Ising model on the simple cubic lattice, with J₁, J₂ and J₅

The infinite simple cubic lattice consists of the integer points (x, y, z), with metric R² = x² + y² + z². Each site has a spin σ = ±1, and H = Σ J σᵢσⱼ, counting each pair once, with couplings labelled by symmetry class.

class | R² | example | pairs per site
1 | 1 | (0,0,0) to (1,0,0) | 3
2 | 2 | (0,0,0) to (1,1,0) | 6
5 | 5 | (0,0,0) to (2,1,0) | 12

Bound the ground-state energy per site, E₀, for (J₁, J₂, J₅) = (−3, 2, −1), (3, 3, 1), (−5, 2, 1), (10, −1, −2) and (3, 2, −2).

With spatial averages C = ⟨σᵢσⱼ⟩, the energy per site is E = 3J₁C₁ + 6J₂C₂ + 12J₅C₅. An inequality that holds in every state of a small cluster can be averaged over all the cluster's symmetry images. That makes it a linear constraint on these moments in any configuration, periodic or not. Below, a, b, c, … are the values on a cluster's sites, in order, and brackets give the classes of their pairs. Each step adds a constraint that the last optimum violates, and minimizes E again. The steps were picked from a wider search, with the final certificate known.

For (−3, 2, −1), E = −9C₁ + 12C₂ − 12C₅. Term by term, E ≥ −33 at the moments (C₁, C₂, C₅) = (1, −1, 1).
On the triangle a (0,0,0), b (2,1,0), c (1,2,0) [bc in class 2; ab, ac in 5], ⟨(b+c−a)²⟩ = 3 + 2C₂ − 4C₅ ≥ 1, as the sum is odd, so L₁ = 1 + C₂ − 2C₅ ≥ 0. It was −2 at the last optimum; now linear programming gives E ≥ −21 at (1, −1, 0).
On the right triangle a (0,0,0), b (1,0,0), c (0,1,0) [ab, ac in 1; bc in 2], (b+c−a)² ≥ 1 gives L₂ = 1 − 2C₁ + C₂ ≥ 0. It was −2; now E ≥ −12 at (0, −1, 0).
On (1,0,0), (0,1,0), (0,0,1) [all pairs in class 2], (a+b+c)² ≥ 1 gives L₃ = 1 + 3C₂ ≥ 0. It was −2; now E ≥ −11 at (1/3, −1/3, 1/3).
The certificate is E + 11 = 6L₁ + (9/2)L₂ + (1/2)L₃, in which no term is negative. From above, a search of periodic cells suggests σ = −1 only where z ≡ 0 mod 2 (2-site cell). Per cell 2 of 6, 8 of 12 and 8 of 24 pairs are antiparallel, which matches the optimum, so E₀ = −11.
Relative to the ordering energy (a uniformly random configuration’s energy minus this one’s), 11, the gap went 200%, 91%, 9.1%, 0, and dropping one constraint reopens it to 73% (L₁), 55% (L₂) or 9.1% (L₃). For general couplings the multipliers are −6J₅ on L₁, −3J₁/2 on L₂ and (J₁ + 4J₂ + 4J₅)/2 on L₃. Varying J₅ alone, the proof holds for −5/4 ≤ J₅ ≤ 0. Below −5/4 the structure is beaten by σ = +1 everywhere, with moments (1, 1, 1).

For (3, 3, 1), E = 9C₁ + 18C₂ + 12C₅. With L₁ to L₃, E ≥ −27 at (−1, −1/3, −1).
On the sites of L₁, (a+b+c)² ≥ 1 gives L₄ = 1 + C₂ + 2C₅ ≥ 0. It was −4/3; now E ≥ −19 at (−1, −1/3, −1/3).
On the sites of L₂, (a+b+c)² ≥ 1 gives L₅ = 1 + 2C₁ + C₂ ≥ 0. It was −4/3; now E ≥ −13 at (−1/3, −1/3, −1/3).
The certificate is E + 13 = (5/2)L₃ + 6L₄ + (9/2)L₅. Take σ = −1 only where y + z ≡ 0 mod 2 (2-site cell). Per cell 4 of 6, 8 of 12 and 16 of 24 pairs are antiparallel, which matches the optimum, so E₀ = −13.
Relative to the ordering energy, 13, the gap went 108%, 46%, 0, and dropping one constraint reopens it to 38% (L₃), 62% (L₄) or 46% (L₅). As C₁ = −1/3 − (1/6)L₃ + (1/2)L₅, any configuration within ε of E₀ has −1/3 − (1/15)ε ≤ C₁ ≤ −1/3 + (1/9)ε.

For (−5, 2, 1), E = −15C₁ + 12C₂ + 12C₅. With L₁ to L₅, E ≥ −15 at (1, 1, −1).
On (0,0,0), (1,0,0), (2,1,0) [ab in 1; bc in 2; ac in 5], (a−b+c)² ≥ 1 gives L₆ = 1 − C₁ − C₂ + C₅ ≥ 0. It was −2; now E ≥ −27/2 at (1/2, 0, −1/2).
On a (−1,0,0), b (0,0,0), c (1,0,0), d (0,2,0), e (0,0,1) [ab, bc, be in 1; ae, ce in 2; ac, bd in a further class 4, with R² = 4; ad, cd, de in 5], ⟨(a−b+c+d+e)²⟩ = 5 − 6C₁ + 4C₂ + 6C₅ ≥ 1, so L₇ = 2 − 3C₁ + 2C₂ + 3C₅ ≥ 0. It was −1; now E ≥ −31/3 at (1/3, −1/3, −1/9).
On a (0,0,−1), b (0,−1,0), c (−1,0,0), d (0,0,0), e (1,0,0), f (0,1,0), g (1,1,0), k (0,0,1), l (1,0,1), m (0,1,1), add these lines, whose means follow the arrows:
  −(ad + bd + cd + de + df + dk + eg + el + fg + fm + kl + km) → −12C₁
  2(gl + gm + lm) + ab + ac + bc + ef + ek + fk → 12C₂
  al + am + bg + bm + cg + cl → 6C₅
  ag + bl + cm − (em + fl + gk) → 0, in a further class 3, with R² = 3
Over 2¹⁰ states the least sum is −6, so L₈ = 1 − 2C₁ + 2C₂ + C₅ ≥ 0. It was −4/9; now E ≥ −9 at (3/5, 1/5, −1/5).
The certificate is E + 9 = 3L₇ + 3L₈. Take σ = −1 only where y − z ≡ 0, 1 mod 4 (4-site cell). Per cell 4 of 12, 12 of 24 and 32 of 48 pairs are antiparallel, and the moments are (1/3, 0, −1/3), so E₀ = −9.
Relative to the ordering energy, 9, the gap went 67%, 50%, 15%, 0, and dropping one constraint reopens it to 15% (L₇) or 15% (L₈). The simpler choice of σ = −1 only where z ≡ 0 mod 2 (2-site cell) has moments (1/3, −1/3, 1/3), so the certificate's nonzero term is L₇ = 4/3, and it lies 3·(4/3) = 4 above the lower bound.

For (10, −1, −2), E = 30C₁ − 6C₂ − 24C₅. With L₁ to L₈, E ≥ −60 at (−1, 1, 1).
On the sites of L₆, (a+b−c)² ≥ 1 gives L₉ = 1 + C₁ − C₂ − C₅ ≥ 0. It was −2; now E ≥ −27 at (−1/2, 0, 1/2).
On the sites of L₇, ⟨(a+b+c−d+e)²⟩ = 5 + 6C₁ + 4C₂ − 6C₅ ≥ 1, so L₁₀ = 2 + 3C₁ + 2C₂ − 3C₅ ≥ 0. It was −1; now E ≥ −24 at (−3/5, 1/5, 1/5).
On a (0,−1,0), b (−1,0,0), c (0,0,0), d (1,0,0), e (0,1,0), f (0,0,2) [ac, bc, cd, ce in 1; ab, ad, be, de in 2; ae, bd, cf in 4; af, bf, df, ef in 5], ⟨(a+b+2c+d+e−f)²⟩ = 9 + 16C₁ + 8C₂ − 8C₅ ≥ 1, so L₁₁ = 1 + 2C₁ + C₂ − C₅ ≥ 0. It was −1/5; now E ≥ −114/5 at (−2/5, 1/5, 2/5).
On a (0,0,−1), b (1,0,−1), c (0,1,−1), d (0,−1,0), e (1,−1,0), f (−1,0,0), g (0,0,0), k (1,0,0), l (−1,1,0), m (0,1,0), o (0,−1,1), p (−1,0,1), r (0,0,1), s (1,1,1), add:
  2(ag + bk + cm + dg + ek + fg + gk + gm + gr + lm + or + pr) + ab + ac + de + do + fl + fp → 30C₁
  ak + am + bc + be + cl + dk + dr + eo + fm + fr + lp + op − (bg + cg + eg + gl + go + gp + km + kr + mr) − 2(ks + ms + rs) → −3C₂
  −(ao + ap + bf + br + cd + cr + dl + ef + em + kl + kp + mo) − 2(bs + cs + es + ls + os + ps) → −24C₅
Over 2¹⁴ states the least sum is −21, so L₁₂ = 7 + 10C₁ − C₂ − 8C₅ ≥ 0. It was −2/5; now E ≥ −22 at (−2/3, 1/3, 0).
The certificate is E + 22 = 6L₉ + 2L₁₁ + 2L₁₂. Take σ = −1 only where 2x + 2y + z ≡ 0, 1 mod 4 (4-site cell). Per cell 10 of 12, 8 of 24 and 24 of 48 pairs are antiparallel, which matches the optimum, so E₀ = −22.
Relative to the ordering energy, 22, the gap went 173%, 23%, 9.1%, 3.6%, 0, and dropping one constraint reopens it to 9.1% (L₉) or 3.6% (L₁₂). Dropping just L₁₁ costs nothing. For general couplings the multipliers are 9J₁ − 12J₂ + 48J₅ on L₉, 7J₁ − 4J₂ + 36J₅ on L₁₁ and 2J₂ − 2J₁ − 12J₅ on L₁₂. Varying J₂ alone, the proof holds for −2 ≤ J₂ ≤ −1/2.

For (3, 2, −2), E = 9C₁ + 12C₂ − 24C₅. With L₁ to L₁₂, E ≥ −69/5 at (−1/5, 1/5, 3/5).
On a cluster of 15 sites, optimized weights (not listed), checked on all 2¹⁵ states, give L₁₃ = 21 + 15C₁ + 22C₂ − 48C₅ ≥ 0. It was −32/5; now E ≥ −905/81 at (−55/243, −1/3, 52/243).
On the sites of L₈, add:
  ad + bd + cd + de + df + dk + eg + el + fg + fm + kl + km → 12C₁
  2(gl + gm + lm) + ab + ac + bc + ef + ek + fk → 12C₂
  −(al + am + bg + bm + cg + cl) → −6C₅
  em + fl + gk − (ag + bl + cm) → 0, in class 3
Over 2¹⁰ states the least sum is −6, so L₁₄ = 1 + 2C₁ + 2C₂ − C₅ ≥ 0. It was −1/3; now E ≥ −11 at (−1/3, 0, 1/3).
The certificate is E + 11 = (10/27)L₁₁ + (13/27)L₁₃ + (14/27)L₁₄. Take σ = −1 only where x + 2y − z ≡ 0, 1 mod 4 (4-site cell). Per cell 8 of 12, 12 of 24 and 16 of 48 pairs are antiparallel, which matches the optimum, so E₀ = −11.
Relative to the ordering energy, 11, the gap went 25%, 1.6%, 0, and dropping one constraint reopens it to 25% (L₁₃) or 1.6% (L₁₄). Dropping just L₁₁ costs nothing. As C₂ = −L₁₁ + L₁₄, any configuration within ε of E₀ has −(27/10)ε ≤ C₂ ≤ (27/14)ε.

The searches whose results were kept took 3 s.